The Ising ferromagnet in a field on a two-dimensional net with coordination 4 and 5, from its Lee–Yang zeros

The infinite net has sites A to E in each cell (r₁,r₂). The bonds are A–B, A–B(−1,0), A–C(0,−1), A–D, A–D(0,−1), B–C, B–E, B–E(0,−1), C–D, C–E(0,−1), D–E, D–E(−1,0) and their translates, where a bare letter means cell 0. Relative to all spins up, each bond of unlike spins has weight u = e^(−2βJ) = 2/3, and each down spin z = e^(−2βh) = 1/2. Bound p = lim (ln Z)/N per site.

Bounds are rounded outwards (lower ones down, upper ones up), and the table's gaps come from the printed numbers.

By Lee and Yang all zeros lie at z = e^(iθ), so p is the mean of g(x) = ½ ln(1/4 + (1/2)x) over x = 2 − 2cos θ in [0, 4], and g's derivatives alternate in sign. The cluster expansion p = Σ bₖzᵏ gives cₖ = ⟨cos kθ⟩ = −k bₖ, and then ⟨x⟩ = 2 − 2c₁, ⟨x²⟩ = 6 − 8c₁ + 2c₂, and so on.

A cell has one site of coordination 4 and four sites of coordination 5, twelve bonds, two triangles and six four-rings. Expanding the density of down spins on Weitz's tree of self-avoiding walks gives, per cell of five sites:
5b₁ = u⁴ + 4u⁵, so c₁ = −176/1215
5b₂ = 4u⁷ + (15/2)u⁸ − 4u⁹ − 10u¹⁰, so c₂ ≈ −0.09971
5b₃ = 2u⁸ + 16u¹⁰ + 20u¹¹ − (125/3)u¹² − 60u¹³ + 24u¹⁴ + (124/3)u¹⁵, so c₃ ≈ −0.08033
5b₄ = 18u¹¹ + 8u¹² + 44u¹³ + 30u¹⁴ − 296u¹⁵ − (1057/4)u¹⁶ + 396u¹⁷ + 434u¹⁸ − 162u¹⁹ − 209u²⁰, so c₄ ≈ −0.06399
5b₅ = 10u¹² + 14u¹³ + 94u¹⁴ + 30u¹⁵ − 37u¹⁶ − 188u¹⁷ − 1548u¹⁸ − 576u¹⁹ + (19621/5)u²⁰ + 2666u²¹ − 3594u²² − 3126u²³ + 1151u²⁴ + (5904/5)u²⁵, so c₅ ≈ −0.05595
5b₆ = 2u¹² + 6u¹³ + 12u¹⁴ + 84u¹⁵ + 134u¹⁶ + 300u¹⁷ − 324u¹⁸ − 1420u¹⁹ − 1761u²⁰ − (16040/3)u²¹ + 3650u²² + 28328u²³ + (13913/2)u²⁴ − 45400u²⁵ − 24214u²⁶ + (95636/3)u²⁷ + 22703u²⁸ − 8430u²⁹ − (21478/3)u³⁰, so c₆ ≈ −0.04633
The next cₖ are about −0.0359, −0.0264, −0.0169.

For k = 0, 1, …, the moments mₖ = ⟨xᵏ⟩ begin 1, 2782/1215, 2054734/295245, then about 23.3098, 81.7973, 294.970. The means of (4 − x)xᵏ begin 2078/1215, 129874/59049, then about 4.52790, 11.4419, 32.2187. These means, and the rules and series below, use the unrounded cₖ.

A Gauss, Radau or Lobatto rule replaces the spectrum by a few weighted nodes with the same moments up to order K, fixing none, one or both ends of x's range as nodes. The others are the roots of a polynomial that is orthogonal under the weight which vanishes at those ends. The rule integrates a Hermite interpolant of g, whose remainder has one sign, so rules with a node at 0 give lower bounds and the others upper bounds.
K = 1: Lobatto gives 0.4276 g(0) + 0.5724 g(4) ≈ −0.2964 + 0.2321, so p ≥ −0.065.
   Gauss gives g(2.290), so p ≤ 0.167.
K = 2: Radau gives 0.24666 g(0) + 0.75334 g(3.0394) ≈ −0.171 + 0.215, so p ≥ 0.044.
   Radau gives 0.6302 g(1.286) + 0.36983 g(4) ≈ −0.0357 + 0.1500, so p ≤ 0.115.
K = 3: Lobatto gives 0.16048 g(0) + 0.5503 g(2.059) + 0.2892 g(4) ≈ −0.1112 + 0.0678 + 0.1173, so p ≥ 0.073.
   Gauss, from the roots of x² − 4.2960x + 2.8772, gives 0.4462 g(0.8302) + 0.5538 g(3.466) ≈ −0.091 + 0.190, so p ≤ 0.099.
K = 4: Radau, from the roots of x² − 5.0757x + 5.2470, gives 0.1114 g(0) + 0.42847 g(1.4453) + 0.46013 g(3.6304) ≈ −0.07722 − 0.00594 + 0.16685, so p ≥ 0.0836.
   Radau, from the roots of x² − 3.3064x + 1.6046, gives 0.33755 g(0.5909) + 0.43562 g(2.715) + 0.22683 g(4) ≈ −0.1023 + 0.1034 + 0.0920, so p ≤ 0.0931.

Gaps are relative to the last row's midpoint, p ≈ 0.0897.
K | p ≥ | p ≤ | gap/p
5 | 0.0873 | 0.0911 | 4.2%
6 | 0.0887 | 0.0903 | 1.8%
7 | 0.08934 | 0.08999 | 0.72%
8 | 0.08958 | 0.08986 | 0.31%
9 | 0.08968 | 0.08981 | 0.14%
These rules and 9 exact moments took 2 s. Up to K = 1 the lower rules don't beat the trivial p ≥ 0. The cluster expansion begins with about 0.07243 + 0.01246 + 0.003347 + 0.0009999 ≈ 0.08924. Over a range of z, K = 8 gives:
z | p ≥ | p ≤
1/10 | 0.015012 | 0.015013
1/4 | 0.039823 | 0.039825
1/2 | 0.08958 | 0.08986
3/4 | 0.1522 | 0.1599
9/10 | 0.185 | 0.219

The magnetization is M = ⟨(3/4)/(1/4 + (1/2)x)⟩. That function's derivatives have the opposite signs, so the K = 9 rules swap sides and give 0.7707 ≤ M ≤ 0.7730. Using only |cₖ| ≤ 1 beyond order 9 would leave a gap of 0.00036 in p, 2.8 times the one in the row K = 9.